The best shape of cluster for the Kondo lattice model on the diamond chain with flux π at n = 1

Spin-½ electrons move on an infinite one-dimensional lattice with sites A, B and C in each cell. Each site i also has a localized spin ½, labelled i′. Each cell's bonds, with the far end's cell offset in brackets, are A–B, A–C, B–A(1), with t = 1; C–A(1), with t = −1. Coordination numbers are 4 for A, and 2 for B and C.

  H = −Σ_bonds t T_ij + Σ_sites J_K S_i·S_i′,

with T_ij = Σ_σ (c†_iσ c_jσ + h.c.) and S_i the spin at i. Here J_K = 6. There is n = 1 electron per site, and e is the ground-state energy per site.

Which of these clusters of four sites gives the highest lower bound on e? Sites are named by position, so B1 is site B of cell 1.
  (a) A0 B0 A1 B1
  (b) B0 C0 A1 B1
  (c) A0 B0 C0 A1

Bounds are rounded outwards (lower ones down, upper ones up), and a tiny safety margin can shift even round values. Gaps come from the printed numbers.

Averaging a ground state over the lattice's symmetries keeps its energy and gives equivalent terms equal means. The equivalent sites are B ~ C. Symmetries may change signs of c, so within a type a hopping on a bond of opposite t counts with a minus sign. So if a cluster operator h has the same total coefficient, for each type of term, as one cell of H, then 3e = ⟨h⟩, which is at least the lowest level λ of h over all sectors of particle number and Sᶻ. Particle–hole symmetry makes a chemical potential unnecessary. A cluster's means refer to the lowest state of h, or to a mixture if there are several. A cell has four bonds, so with the sites numbered as listed, equal weights are:
cluster | bonds | shape | weight of a bond | of a site (A, B)
(a) | 12 23 34 | path | 4/3 | 1/2, 1
(b) | 13 23 34 | star | 4/3 | 1, 2/3
(c) | 12 13 24 34 | 4-ring | 1 | 1/2, 1

Upper bounds come from trial states. Uncorrelated sites, filled at random so as to minimize just the on-site terms, have energy −4.5. A Fermi sea among frozen local spins (hardly any net spin) gives e ≤ −2.1666. Matrix-product states of bond dimension 16 and 40 give e ≤ −4.6487 and −4.6499. A gap is the distance from a lower bound to −4.6499, relative to the energy −4.5 + 4.6499 = 0.1499 gained over the uncorrelated sites.

N lists the particle numbers in one optimal mixture, with uncertified probabilities.
cluster | equal weights | optimized weights | gap | N | seconds
(a) | −4.7733 | −4.7031 | 35% | 4 | 0.3
(b) | −4.7442 | −4.7442 | 63% | 4 | 0.1
(c) | −4.7030 | −4.7030 | 35% | 4 | 0.1

Cluster (c) is best either way. Here a cluster with more bonds always gives the better optimized bound. Reweighting helps (a) most, by 0.0702.

The weights of (b) round to
  h = −2.67(T_13 + T_34)/2 + 1.33 T_23 + 6 S_3·S_3′ + 8(S_1·S_1′ + S_4·S_4′)/2 + 4 S_2·S_2′.
With 0, 1, 2, … electrons the lowest levels are about 0.00, −5.64, −8.67, −11.70, −14.233, −11.70, −8.67, −5.64, 0.00. The proved minimum gives e ≥ −14.2326/3 = −4.7442.

For (c), h is the sum over rows of the coefficient times the average of the operators.
operators | equal share | mean at equal shares (uncertified) | optimized coefficient, rounded
T_ij, total −4:
  T_12 | 1/4 | 0.31 | −1
  T_13 | 1/4 | 0.31 | −1
  T_24 | 1/4 | 0.31 | −1
  −T_34 | 1/4 | 0.31 | −1
S_i·S_i′ on A, total 6:
  S_1·S_1′ | 1/2 | −0.71 | 3
  S_4·S_4′ | 1/2 | −0.71 | 3
S_i·S_i′ on B and C, total 12:
  S_2·S_2′ | 1/2 | −0.71 | 6
  S_3·S_3′ | 1/2 | −0.71 | 6
The levels are about 0.00, −5.03, −9.90, −12.03, −14.109, −12.03, −9.90, −5.03, 0.00. The proved minimum gives e ≥ −14.1089/3 ≥ −4.7030.

The gap 0.0531 of (c) splits among the terms of H by the difference of their uncertified means (each T as on the first bond of its type):
term | coefficient per site | mean in the bound | in the best trial state | part of the gap
T_ij | −4/3 | 0.3122 | 0.2275 | 0.113
S_i·S_i′ on A | 2 | −0.7144 | −0.7118 | 0.005
S_i·S_i′ on B and C | 4 | −0.7145 | −0.7307 | −0.065

Two shapes can share H, each adding its own λ. Pairing (c) with (b) gives −4.6746, and pairing it with (a) gains nothing at this precision.

Result: −4.6746 ≤ e ≤ −4.6499, a gap of 16%. The lower bound comes from pairing (c) with (b), by a separate certificate that is not shown.

With J_K set to zero, the optimized bounds become (a) −1.8857, (b) −1.5397 and (c) −1.8857, so now (b) is best.